Symmetry sectors of spinless fermions on an octahedron

The bonds ⟨ij⟩ are 1–2, 1–3, 1–4, 1–5, 2–3, 2–4, 2–6, 3–5, 3–6, 4–5, 4–6, 5–6. N fermions have H = Σ [V nᵢnⱼ − t(cᵢ†cⱼ + cⱼ†cᵢ)]. Enclose the lowest eigenvalue E₀, and find its symmetry, for
  (a) N = 3; t = −2; V = 3
  (b) N = 3; t = 2; V = 1

The distance from E₀ to the levels of any other sector is rounded down.

(a) Label each site by its occupation, and order the creation operators by site. A symmetry relabels them, and reordering gives a sign. Split the 20 states by their signs under the site swap (1 2)(3 4)(5 6), the site swap (1 5)(2 6)(3 4) and the site swap (1 6)(2 5)(3 4). In a sector, the amplitudes of a few configurations fix the rest, and each row below gives Hψ at one of them.

Sector (+ + +), on 110010: one level, 2.

Sector (+ + −), on 111000, 101100, 101010: [[9, −4, 0], [−4, 2, 4], [0, 4, 9]]. Its characteristic polynomial is x³ − 20x² + 85x + 126 = (x − 9)(x² − 11x − 14). The lowest root is 11/2 − √177/2 ≈ −1.1521.

Sector (+ − +), on 111000, 101100, 101001: [[9, −4, −4], [−4, 6, 4], [−4, 4, 6]]. Its polynomial is x³ − 21x² + 96x − 116 = (x − 2)(x² − 19x + 58). The factor x² − 19x + 58 first vanishes at 19/2 − √129/2 ≈ 3.82. The lowest root is 2.

Sector (+ − −), on 110010, 101010, 101001: [[6, 4, −4], [4, 9, 4], [−4, 4, 6]]. Its polynomial is x³ − 21x² + 96x + 140 = (x − 10)(x² − 11x − 14). The lowest root is 11/2 − √177/2 ≈ −1.1521.

Sector (− + +), on 101100, 101010, 101001: [[6, 4, 4], [4, 9, 4], [4, 4, 6]]. Its polynomial is that of (+ − +).

Sector (− + −), on 111000, 110010, 101001: [[9, 4, −4], [4, 6, 4], [−4, 4, 6]]. Its polynomial is that of (+ − −).

Sector (− − +), on 111000, 110010, 101010: [[9, 4, 0], [4, 10, 4], [0, 4, 9]]. Each diagonal entry, less the sizes of the rest of its row, gives the start of a Gershgorin disc: 5, 2, 5. So no level is below 2.

Sector (− − −), on 101100: one level, 10.

So E₀ = 11/2 − √177/2 ≈ −1.1521, in sectors (+ + −), (+ − −) and (− + −). Every level of the other sectors is at least 3.15 higher. A bound from the fully symmetric sector alone would have been false.

(b) Split the 20 states by their signs under the site swap (1 2)(3 4)(5 6), the site swap (1 5)(2 6)(3 4) and the site swap (1 6)(2 5)(3 4).

Sector (+ + +), on 110010: one level, 6.

Sector (+ + −), on 111000, 101100, 101010: [[3, 4, 0], [4, 6, −4], [0, −4, 3]]. Gershgorin's discs start at −1, −2, −1. So no level is below −2.

Sector (+ − +), on 111000, 101100, 101001: [[3, 4, 4], [4, 2, −4], [4, −4, 2]]. Its polynomial is x³ − 7x² − 32x + 228 = (x − 6)(x² − x − 38). The lowest root is 1/2 − 3√17/2 ≈ −5.6847.

Sector (+ − −), on 110010, 101010, 101001: [[2, −4, 4], [−4, 3, −4], [4, −4, 2]]. Its polynomial is x³ − 7x² − 32x − 28 = (x + 2)(x² − 9x − 14). The factor x² − 9x − 14 first vanishes at 9/2 − √137/2 ≈ −1.35. The lowest root is −2.

Sector (− + +), on 101100, 101010, 101001: [[2, −4, −4], [−4, 3, −4], [−4, −4, 2]]. Its polynomial is that of (+ − +).

Sector (− + −), on 111000, 110010, 101001: [[3, −4, 4], [−4, 2, −4], [4, −4, 2]]. Its polynomial is that of (+ − −).

Sector (− − +), on 111000, 110010, 101010: [[3, −4, 0], [−4, −2, −4], [0, −4, 3]]. Its polynomial is x³ − 4x² − 35x + 114 = (x − 3)(x² − x − 38). The lowest root is 1/2 − 3√17/2 ≈ −5.6847.

Sector (− − −), on 101100: one level, −2.

So E₀ = 1/2 − 3√17/2 ≈ −5.6847, in sectors (+ − +), (− + +) and (− − +). Every level of the other sectors is at least 3.68 higher. A bound from the fully symmetric sector alone would have been false.